Quantum free energy of a double well coupled to two oscillators at T = 1

With ħ and Boltzmann's constant 1, H = (p_x² + p_y² + p_z²)/2 + V on the whole of space, and V = −x² + (1/2)(−(1/2)x + y)² + (9/2)(−(1/2)x + z)² + (1/2)x⁴. Bound F = −T ln Z, where Z = tr e^(−H/T).

Bounds are rounded outwards (lower ones down, upper ones up), and the gaps between them come from the printed numbers, unless stated otherwise.

Expanded, V = (1/2)x⁴ + (1/4)x² − (1/2)xy − (9/2)xz + (1/2)y² + (9/2)z².

Take a Gaussian state centred at 0 with covariances [16/25, 7/25, 7/25; 7/25, 31/25, 3/25; 7/25, 3/25, 8/25] in position and [4/3, 0, −1/3; 0, 1, 0; −1/3, 0, 5/3] in momentum. By Wick, ⟨x⁴⟩ = 768/625, ⟨x²⟩ = 16/25, ⟨xy⟩ = 7/25, ⟨xz⟩ = 7/25, ⟨y²⟩ = 31/25 and ⟨z²⟩ = 8/25, so ⟨H⟩ = 2 + 384/625 + 4/25 − 7/50 − 63/50 + 31/50 + 36/25 = 4293/1250. The covariances' product has eigenvalues (n + ½)² = 0.29182, 0.71099, 1.43719, and those Bose occupations give the entropy S = Σ[(n + 1)ln(n + 1) − n ln n] ≈ 2.08426. Any state has ⟨H⟩ − TS ≥ F (Gibbs–Bogoliubov), so F ≤ 1.3502.

Oscillator states |n,m,l⟩ of frequencies 5/3, 1 and 3 have ⟨H⟩ = (27/100)n² + (94/75)n + m + 3l + 197/75, whose lowest values are 2.627, 3.627, 4.150, 4.627, 5.150, 5.627, 5.627. By Peierls's inequality their Boltzmann factors sum to at most Z, so all those with n, m, l ≤ 9 together give F ≤ 1.8956.

From below, V = (19/12)x² − (1/2)xy − (9/2)xz + (1/2)y² + (9/2)z² − 8/9 + P with P = (1/2)(x² − 4/3)² ≥ 0. Dropping P lowers every level, and leaves a harmonic well with floor −8/9, Hessian [19/6, −1/2, −9/2; −1/2, 1, 0; −9/2, 0, 9] and ω² = 0.39763, 1.31769, 11.45135. The floor plus Σ T ln(2 sinh(ω/2T)), about −0.88889 − 0.44460 + 0.19225 + 1.65749, gives F ≥ 0.5162.

Another split, picked for its gap in a larger basis, is V = (11/4)x² − (1/2)xy − (9/2)xz + (1/2)y² + (9/2)z² − 25/8 + P with P = (1/2)(x² − 5/2)². Now keep P, and let Π project on the harmonic well's states of few quanta. The levels of ΠHΠ bound F from above. Replacing P by the smaller PΠ(ΠPΠ)⁻¹ΠP (Bazley–Fox) bounds it from below, and changes only finitely many harmonic levels, so the rest sum exactly. Gaps are relative to the estimated mean energy above V's minimum, Δ ≈ 3.88.
quanta | states | F ≥ | F ≤ | gap/Δ | time
1 | 4 | 0.262 | 1.791 | 39% | 0.01 s
2 | 10 | 0.707 | 1.471 | 20% | 0.01 s
3 | 20 | 0.970 | 1.317 | 8.9% | 0.01 s
4 | 35 | 1.097 | 1.253 | 4.0% | 0.02 s
6 | 84 | 1.177 | 1.209 | 0.82% | 0.08 s
8 | 165 | 1.1911 | 1.1976 | 0.17% | 0.2 s
11 | 364 | 1.19389 | 1.19453 | 0.016% | 1 s
14 | 680 | 1.194109 | 1.194175 | 0.0017% | 4 s
With 35 states the first levels lie in [2.238, 2.244], [2.80, 2.84], [3.36, 3.38], [3.62, 3.67], [4.21, 4.26], [4.35, 4.57], [4.53, 4.72]. With the first split, 84 states would leave an unrounded gap of 3.3% of Δ. That split's harmonic bound beats the first row's lower bound.

These are the bounds on F over a range of temperatures, with each simple method's parameters chosen anew.
T | harmonic: F ≥ | 680 states | Gaussian: F ≤ | Peierls: F ≤
2 | −2.781 | [−1.822, −1.808] | −1.564 | −0.806
1 | 0.516 | [1.194, 1.195] | 1.351 | 1.896
1/2 | 1.495 | [2.026, 2.027] | 2.125 | 2.531
1/4 | 1.747 | [2.212, 2.213] | 2.278 | 2.617